BHe⁶⁺ at a bond length of 3, lowest π state: bounding the mean inverse distance from the nucleus of charge 5 from both sides by a moment bootstrap

An electron moves around two fixed nuclei on the z axis: A, of charge 5, at z = −1.5, and B, of charge 2, at z = 1.5. The boron nucleus is A, not B. The electron's distances are a from A and b from B. E is the lowest level with angular momentum 1 about the z axis. In atomic units, without the constant Coulomb energy between A and B,
  H = −∇²/2 + V, with V = −5/a − 2/b.
Take it as known from a trial state that E ≤ −3.77946. The trial state's other means are not bounds, however. The task is to bound the mean inverse distance from the nucleus of charge 5 in the exact state, without a basis set.

The configurations are |a − b| ≤ 3 ≤ a + b. Let c = (a² + b² − 9)/(2ab), the cosine of the angle between the directions to A and B. The lowest state is unique and has no nodes beyond those that its symmetry forces, so it is χ times a function of a and b, where χ = x + iy. As ∇²χ = 0, ∇²(χf) = χΔf, where Δf = ∇²f + 2∇χ·∇f/χ. Then
  |∇a|² = 1, |∇b|² = 1, ∇a·∇b = c, Δa = 4/a, Δb = 4/b.
The quantity to bound is the mean of O = 1/a. In the trial state, which comes from a large variational calculation, this mean is about 1.253 (computed).

Let ψ be the lowest state, ⟨X⟩ the mean of X with weight |ψ|², and g = ∇ ln(ψ/χ). For any function f, ⟨f(H − E)⟩ = 0, which after integrating by parts reads
  ⟨f|g|²/2 + f(V − E) − Δf/4⟩ = 0.
For any vector field Y, integrating by parts gives
  ⟨Y·g + div Y/2⟩ = 0,
where div includes the weight |χ|², so that div(h∇v) = ∇h·∇v + hΔv. Here Y and ∇f must stay bounded near the charges, have no jumps, and grow at most like a power, so that no boundary term is left. The bootstrap keeps a few of these identities, forgets that they come from a wave function, and allows any probability distribution of the configuration and of g that satisfies them. The bound is the most extreme mean of any allowed distribution. An identity that this distribution already satisfies can't improve it alone. One that it violates may not either, if other distributions tie with it. To prove a bound, add the identities with multipliers, so that f and Y become sums. Completing the square in g gives
  ⟨f(V − E) − Δf/4 + div Y/2 − |Y|²/(2f)⟩ ≤ 0, provided that f ≥ 0.
As f ≥ 0, this stays true with E raised to −3.77946. Call the function in these brackets U. Then if O + U ≥ C everywhere, ⟨O⟩ ≥ C, and if O − U ≤ C everywhere, ⟨O⟩ ≤ C. “Proved” means that this was verified rigorously for all configurations by Bernstein subdivision. Proved bounds are rounded outwards. Limits are for ε → 0⁺, and a vanishing probability can still add to a mean that is large there. The distributions are rounded, so they meet even the kept identities only to within about 3% of their terms.

Each round scans a list of 26 simple identities (27 for the upper bound) for single additions, taking each f with its matching Y. It also looks for groups, by adding all the identities up to some degree and, if they gain, dropping the least useful in turn. It sets aside additions that gain too little, are numerically doubtful, or would bring more than 6 new identities or 14 in all. Of the rest it keeps the one with the largest estimate of ln(old gap/new gap)/(n + 1), even if another has a better bound. Here n is the number of identities added, and the gap is to the trial state's mean of O. Any other additions shown are picked afterwards, and only if their bounds are worse and don't nearly tie. The tests on the distributions also come afterwards, and play no part in the choice.

First the lower bound. Start with (1), (2) and (3):
  (1) f = 1: ⟨|g|²⟩/2 − 5⟨1/a⟩ − 2⟨1/b⟩ − E = 0.
  (2) Y = ∇a: ⟨∇a·g⟩ + 2⟨1/a⟩ = 0.
  (3) Y = ∇b: ⟨∇b·g⟩ + 2⟨1/b⟩ = 0.
With f = 0.228 and Y = 0.07∇a + 0.23∇b, ⟨O⟩ ≥ 0.66 is proved.
The allowed distribution with the smallest ⟨O⟩ is about this one (computed), which no wave function has:
  probability 0.56 at a = 1, b = 4 (on the axis, on the side of A), with g = −0.307∇a − 1.01∇b
  probability 0.44 at a = 4, b = 1 (on the axis, on the side of B), with g = −0.307∇a − 1.01∇b
  probability 0.084ε at a = 3 + ε, b = ε (at B), with g = −0.307∇a − 1.01∇b

Round 1. Some of the candidate identities, tested on this distribution with E = −3.77946:
  (4) f = b: ⟨b|g|²⟩/2 − ⟨1/b⟩ − 2 − 5⟨b/a⟩ − E⟨b⟩ = 0.
    Here the left side is 2.3 − 0.7 − 2.0 − 11.8 + 10.1 ≈ −2.1.
  (5) Y = b∇a: ⟨b∇a·g⟩ + 2⟨b/a⟩ + ⟨c⟩/2 = 0.
    Here the left side is −3.53 + 4.70 + 0.50 ≈ 1.67.
  (6) Y = b∇b: ⟨b∇b·g⟩ + 5/2 = 0.
    Here the left side is −3.53 + 2.50 ≈ −1.03.
  (7) f = a: ⟨a|g|²⟩/2 − ⟨1/a⟩ − 5 − 2⟨a/b⟩ − E⟨a⟩ = 0.
    Here the left side is 2.01 − 0.67 − 5.00 − 4.30 + 8.77 ≈ 0.81.
  (8) f = b²: ⟨b²|g|²⟩/2 − 5/2 − 5⟨b²/a⟩ − 2⟨b⟩ − E⟨b²⟩ = 0.
    Here the left side is 8.2 − 2.5 − 45.4 − 5.4 + 35.5 ≈ −9.6.
  (9) Y = b²∇a: ⟨b²∇a·g⟩ + 2⟨b²/a⟩ + ⟨bc⟩ = 0.
    Here the left side is −12.4 + 18.1 + 2.7 ≈ 8.4.
  (10) Y = b²∇b: ⟨b²∇b·g⟩ + 3⟨b⟩ = 0.
    Here the left side is −12.4 + 8.0 ≈ −4.4.
  (11) f = a²: ⟨a²|g|²⟩/2 − 5/2 − 2⟨a²/b⟩ − 5⟨a⟩ − E⟨a²⟩ = 0.
    Here the left side is 6.6 − 2.5 − 15.9 − 11.6 + 28.7 ≈ 5.3.
  (12) Y = a²∇a: ⟨a²∇a·g⟩ + 3⟨a⟩ = 0.
    Here the left side is −10.0 + 7.0 ≈ −3.0.
  (13) Y = a²∇b: ⟨a²∇b·g⟩ + 2⟨a²/b⟩ + ⟨ac⟩ = 0.
    Here the left side is −10.0 + 15.9 + 2.3 ≈ 8.2.
Adding identities to those kept so far would give (computed):
  (4), (5), (6) and (7): ⟨O⟩ ≥ 1.10
  (8), (9) and (10): ⟨O⟩ ≥ 0.90
  (11), (12) and (13): ⟨O⟩ ≥ 1.02
Keep (4), (5), (6) and (7). Leaving one of them out would give, for example (computed):
  (4), (5) and (6) alone: ⟨O⟩ ≥ 0.95
  (4), (5) and (7) alone: ⟨O⟩ ≥ 0.76
With f = 0.55 + 0.023a + 0.47b and Y = (1.5b − 0.07)∇a + (1.07 − 0.18b)∇b, ⟨O⟩ ≥ 1.097 is proved.
The allowed distribution with the smallest ⟨O⟩ is about this one (computed), which no wave function has:
  probability 0.863 at a = 1.06, b = 3.18 (on the side of A), with g = −2.27∇a − 0.24∇b
  probability 0.053 at a = 0.2, b = 2.8 (between A and B, on the side of A), with g = −2.21∇a − 0.3∇b
  probability 0.048 at a = 4, b = 1 (on the axis, on the side of B), with g = −1.29∇a − 0.8∇b
  probability 0.036 at a = 2.6, b = 0.4 (between A and B, on the side of B), with g = −0.664∇a − 1.25∇b

Round 2. Some of the candidate identities, tested on this distribution with E = −3.77946:
  (14) Y = a∇a: ⟨a∇a·g⟩ + 5/2 = 0.
    Here the left side is −2.52 + 2.50 ≈ −0.02.
  (11) as above.
    Here the left side is 4.42 − 2.50 − 3.36 − 6.05 + 7.50 ≈ 0.01.
  (13) as above.
    Here the left side is −2.71 + 3.36 + 0.39 ≈ 1.04.
  (12) as above.
    Here the left side is −3.74 + 3.63 ≈ −0.11.
  (15) f = b³: ⟨b³|g|²⟩/2 − 9⟨b⟩/2 − 5⟨b³/a⟩ − 2⟨b²⟩ − E⟨b³⟩ = 0.
    Here the left side is 80 − 13 − 160 − 18 + 109 ≈ −2.
  (16) Y = b³∇a: ⟨b³∇a·g⟩ + 2⟨b³/a⟩ + 3⟨b²c⟩/2 = 0.
    Here the left side is −67.5 + 64.0 + 3.8 ≈ 0.3.
  (17) Y = b³∇b: ⟨b³∇b·g⟩ + 7⟨b²⟩/2 = 0.
    Here the left side is −25.4 + 32.2 ≈ 6.8.
  (18) Y = a∇b: ⟨a∇b·g⟩ + 2⟨a/b⟩ + ⟨c⟩/2 = 0.
    Here the left side is −1.34 + 1.43 + 0.12 ≈ 0.21.
Adding identities to those kept so far would give (computed):
  (14): ⟨O⟩ ≥ 1.105
  (15), (16) and (17): ⟨O⟩ ≥ 1.149
  (11), (12) and (13): ⟨O⟩ ≥ 1.164
  (18): ⟨O⟩ ≥ 1.114
Keep (11), (12) and (13). Leaving one of them out would give, for example (computed):
  (11) and (13) alone: ⟨O⟩ ≥ 1.162
  (11) and (12) alone: no gain (meaning under about 1% of what is left to gain)
With f = 1.0024 − 0.027a + 0.593b + 0.019a² and Y = (1.64 + 1.6b − 0.05a²)∇a + (0.59 − 0.02b + 0.1a²)∇b, ⟨O⟩ ≥ 1.161 is proved.
The allowed distribution with the smallest ⟨O⟩ is about this one (computed), which no wave function has:
  probability 0.899 at a = 0.99, b = 3.15 (on the side of A), with g = −2.32∇a − 0.22∇b
  probability 0.075 at a = 1.15, b = 1.85 (between A and B, on the side of A), with g = −2.17∇a − 0.33∇b
  probability 0.01 at a = 2.6, b = 0.4 (between A and B, on the side of B), with g = −1.5∇a − 0.969∇b
  probability 0.008 at a = 4.8, b = 1.8 (on the axis, on the side of B), with g = −1.42∇a − 1.2∇b
  probability 0.008 at a = 4.5, b = 7.5 (on the axis, on the side of A), with g = −2.21∇a − 0.43∇b
  probability 0.18ε at a = ε, b = 3 + ε (at A), with g = −2.32∇a − 0.19∇b

Round 3. Some of the candidate identities, tested on this distribution with E = −3.77946:
  (18) as above.
    Here the left side is −0.849 + 0.841 + 0.103 ≈ 0.095.
  (19) f = ab: ⟨ab|g|²⟩/2 − ⟨a/b⟩ − ⟨b/a⟩ − 2⟨a⟩ − 5⟨b⟩ − ⟨c⟩/2 − E⟨ab⟩ = 0.
    Here the left side is 9.5 − 0.4 − 3.5 − 2.2 − 15.2 − 0.1 + 12.5 ≈ 0.6.
  (20) Y = ab∇a: ⟨ab∇a·g⟩ + 5⟨b⟩/2 + ⟨ac⟩/2 = 0.
    Here the left side is −7.89 + 7.62 + 0.12 ≈ −0.15.
  (21) Y = ab∇b: ⟨ab∇b·g⟩ + 5⟨a⟩/2 + ⟨bc⟩/2 = 0.
    Here the left side is −3.20 + 2.69 + 0.40 ≈ −0.11.
  (10) as above.
    Here the left side is −9.06 + 9.15 ≈ 0.09.
Adding identities to those kept so far would give (computed):
  (18): ⟨O⟩ ≥ 1.171
  (19), (20) and (21): ⟨O⟩ ≥ 1.200
  (10): no gain
Keep (19), (20) and (21). Leaving one of them out would give, for example (computed):
  (19) and (21) alone: ⟨O⟩ ≥ 1.166
  (19) and (20) alone: ⟨O⟩ ≥ 1.195
With f = 0.9389 − 0.04a − 0.249b − 0.017a² + 0.32ab and Y = (2.24 − 0.6b − 0.2a² + 0.8ab)∇a + (0.06 − 0.08b + 0.15a² + 0.08ab)∇b, ⟨O⟩ ≥ 1.199 is proved.
The allowed distribution with the smallest ⟨O⟩ is about this one (computed), which no wave function has:
  probability 0.883 at a = 0.93, b = 3.05 (on the side of A), with g = −2.42∇a − 0.17∇b
  probability 0.055 at a = 1.7, b = 4.7 (on the axis, on the side of A), with g = −2.37∇a − 0.34∇b
  probability 0.023 at a = 1.5, b = 1.5 (between A and B, in the midplane), with g = −2.27∇a − 0.39∇b
  probability 0.022 at a = 2.25, b = 0.75 (between A and B, on the side of B), with g = −1.91∇a − 0.801∇b
  probability 0.01 at a = 0.05, b = 3.05 (on the axis, on the side of A), with g = −2.35∇a + 0.758∇b
  probability 0.007 at a = 5.4, b = 2.4 (on the axis, on the side of B), with g = −1.41∇a − 1.4∇b

Round 4. Some of the candidate identities, tested on this distribution with E = −3.77946:
  (9) as above.
    Here the left side is −23.8 + 22.9 + 0.8 ≈ −0.1.
  (8) as above.
    Here the left side is 29.7 − 2.5 − 57.3 − 6.1 + 36.4 ≈ 0.2.
  (10) as above.
    Here the left side is −8.93 + 9.15 ≈ 0.22.
  (18) as above.
    Here the left side is −0.789 + 0.788 + 0.104 ≈ 0.103.
Adding identities to those kept so far would give (computed):
  (9): ⟨O⟩ ≥ 1.204
  (8), (9) and (10): ⟨O⟩ ≥ 1.210
  (18): ⟨O⟩ ≥ 1.237
Keep (18). With f = 1.5694 + 0.188a − 0.371b − 0.1326a² + 0.34ab and Y = (3.95 − 0.9b − 0.4a² + 0.97ab)∇a + (−0.233 + 0.54a − 0.006b + 0.035a² − 0.04ab)∇b, ⟨O⟩ ≥ 1.2363 is proved.

Now the upper bound. Start with (1), (2) and (3).
With f = 0.2 and Y = ∇a + 0.2∇b, ⟨O⟩ ≤ 2.85 is proved.

Round 1. Adding identities to those kept so far would give (computed):
  (7), (14) and (18): ⟨O⟩ ≤ 1.64
  (4), (5) and (14): ⟨O⟩ ≤ 1.35
  (11), (12) and (13): ⟨O⟩ ≤ 1.46
  (8), (9) and (10): ⟨O⟩ ≤ 1.68
  (4), (5) and (6): ⟨O⟩ ≤ 1.53
Keep (4), (5) and (14). Leaving one of them out would give, for example (computed):
  (4) and (5) alone: ⟨O⟩ ≤ 1.71
  (4) and (14) alone: ⟨O⟩ ≤ 2.65
With f = 0.05 + 0.717b and Y = (0.009 − 0.03a + 2b)∇a + 0.5∇b, ⟨O⟩ ≤ 1.356 is proved.
The allowed distribution with the largest ⟨O⟩ is about this one (computed), which no wave function has:
  probability 0.48 at a = 0.77, b = 3.09 (on the side of A), with g = −2.72∇a − 0.22∇b
  probability 0.45 at a = 0.71, b = 3.04 (on the side of A), with g = −2.72∇a − 0.22∇b
  probability 0.04 at a = 4, b = 1 (on the axis, on the side of B), with g = −2.46∇a − 0.65∇b
  probability 0.015 at a = 0.2, b = 2.8 (between A and B, on the side of A), with g = −2.72∇a − 0.24∇b
  probability 0.011 at a = 2.85, b = 0.15 (between A and B, on the side of B), with g = −1.42∇a − 3.17∇b
  probability 0.004 at a = 17, b = 20 (on the axis, on the side of A), with g = −2.74∇a − 0.035∇b

Round 2. Some of the candidate identities, tested on this distribution with E = −3.77946:
  (11) as above.
    Here the left side is 9.65 − 2.50 − 2.92 − 4.76 + 9.06 ≈ 8.53.
  (12) as above.
    Here the left side is −6.46 + 2.85 ≈ −3.61.
  (13) as above.
    Here the left side is −5.76 + 2.92 + 0.34 ≈ −2.50.
  (7) as above.
    Here the left side is 3.74 − 1.35 − 5.00 − 1.20 + 3.60 ≈ −0.21.
  (19) as above.
    Here the left side is 14.2 − 0.6 − 4.1 − 1.9 − 15.1 − 0.1 + 13.8 ≈ 6.2.
  (20) as above.
    Here the left side is −10.1 + 7.5 + 0.2 ≈ −2.4.
  (21) as above.
    Here the left side is −5.93 + 2.38 + 0.33 ≈ −3.22.
  (18) as above.
    Here the left side is −1.28 + 1.20 + 0.11 ≈ 0.03.
  (6) as above.
    Here the left side is −2.48 + 2.50 ≈ 0.02.
Adding identities to those kept so far would give (computed):
  (11), (12) and (13): ⟨O⟩ ≤ 1.347
  (7): ⟨O⟩ ≤ 1.328
  (19), (20) and (21): no gain
  (18): no gain
  (6): no gain
Keep (7). With f = 0.69 − 0.23a + 0.6192b and Y = (1.68 − 0.63a + 1.7b)∇a + 0.47∇b, ⟨O⟩ ≤ 1.329 is proved.
The allowed distribution with the largest ⟨O⟩ is about this one (computed), which no wave function has:
  probability 0.612 at a = 0.87, b = 2.86 (on the side of A), with g = −2.65∇a − 0.21∇b
  probability 0.21 at a = 0.5, b = 3.5 (on the axis, on the side of A), with g = −2.67∇a − 0.17∇b
  probability 0.12 at a = 0.68, b = 3.17 (on the side of A), with g = −2.66∇a − 0.19∇b
  probability 0.058 at a = 1.85, b = 1.15 (between A and B, on the side of B), with g = −2.53∇a − 0.48∇b
  probability 0.13ε at a = 1/ε + 3, b = 1/ε (far away, on the axis, on the side of B), with g = −2.75∇a

Round 3. Some of the candidate identities, tested on this distribution with E = −3.77946:
  (11) as above.
    Here the left side tends to +∞.
  (12) as above.
    Here the left side tends to −∞.
  (13) as above.
    Here the left side tends to −∞.
  (8) as above.
    Here the left side tends to +∞.
  (9) as above.
    Here the left side tends to −∞.
  (10) as above.
    Here the left side tends to −∞.
  (18) as above.
    Here the left side is −0.621 + 0.670 + 0.093 ≈ 0.142.
  (6) as above.
    Here the left side is −3.04 + 2.50 ≈ −0.54.
Adding identities to those kept so far would give (computed):
  (11), (12) and (13): ⟨O⟩ ≤ 1.284
  (8), (9) and (10): ⟨O⟩ ≤ 1.306
  (18): ⟨O⟩ ≤ 1.326
  (6): ⟨O⟩ ≤ 1.320
Keep (11), (12) and (13). Leaving one of them out would give, for example (computed):
  (11) and (13) alone: ⟨O⟩ ≤ 1.302
With f = 1.56 − 1.15a + 0.3668b + 0.21a² and Y = (3.585 − 2.683a + b + 0.5a²)∇a + 0.322∇b, ⟨O⟩ ≤ 1.286 is proved.
The allowed distribution with the largest ⟨O⟩ is about this one (computed), which no wave function has:
  probability 0.433 at a = 1.22, b = 3.85 (on the side of A), with g = −2.61∇a − 0.17∇b
  probability 0.35 at a = 0.93, b = 2.07 (between A and B, on the side of A), with g = −2.51∇a − 0.22∇b
  probability 0.21 at a = 0.38, b = 3.38 (on the axis, on the side of A), with g = −2.51∇a − 0.13∇b
  probability 0.007 at a = 3.6, b = 0.6 (on the axis, on the side of B), with g = −2.78∇a − 0.89∇b

Round 4. Some of the candidate identities, tested on this distribution with E = −3.77946:
  (6) as above.
    Here the left side is −3.90 + 2.50 ≈ −1.40.
  (18) as above.
    Here the left side is −0.721 + 0.720 + 0.102 ≈ 0.101.
  (10) as above.
    Here the left side is −17.0 + 9.3 ≈ −7.7.
Adding identities to those kept so far would give (computed):
  (6): ⟨O⟩ ≤ 1.267
  (18): ⟨O⟩ ≤ 1.269
  (6) and (18): ⟨O⟩ ≤ 1.259
  (10): ⟨O⟩ ≤ 1.267
Keep (6) and (18). With f = 2.86836 − 1.23a + 0.16b + 0.12a² and Y = (7.063 − 2.974a + 0.4b + 0.28a²)∇a + (0.202 + 0.2a − 0.02b − 0.05a²)∇b, ⟨O⟩ ≤ 1.2597 is proved.

Together, 1.2363 ≤ ⟨O⟩ ≤ 1.2597.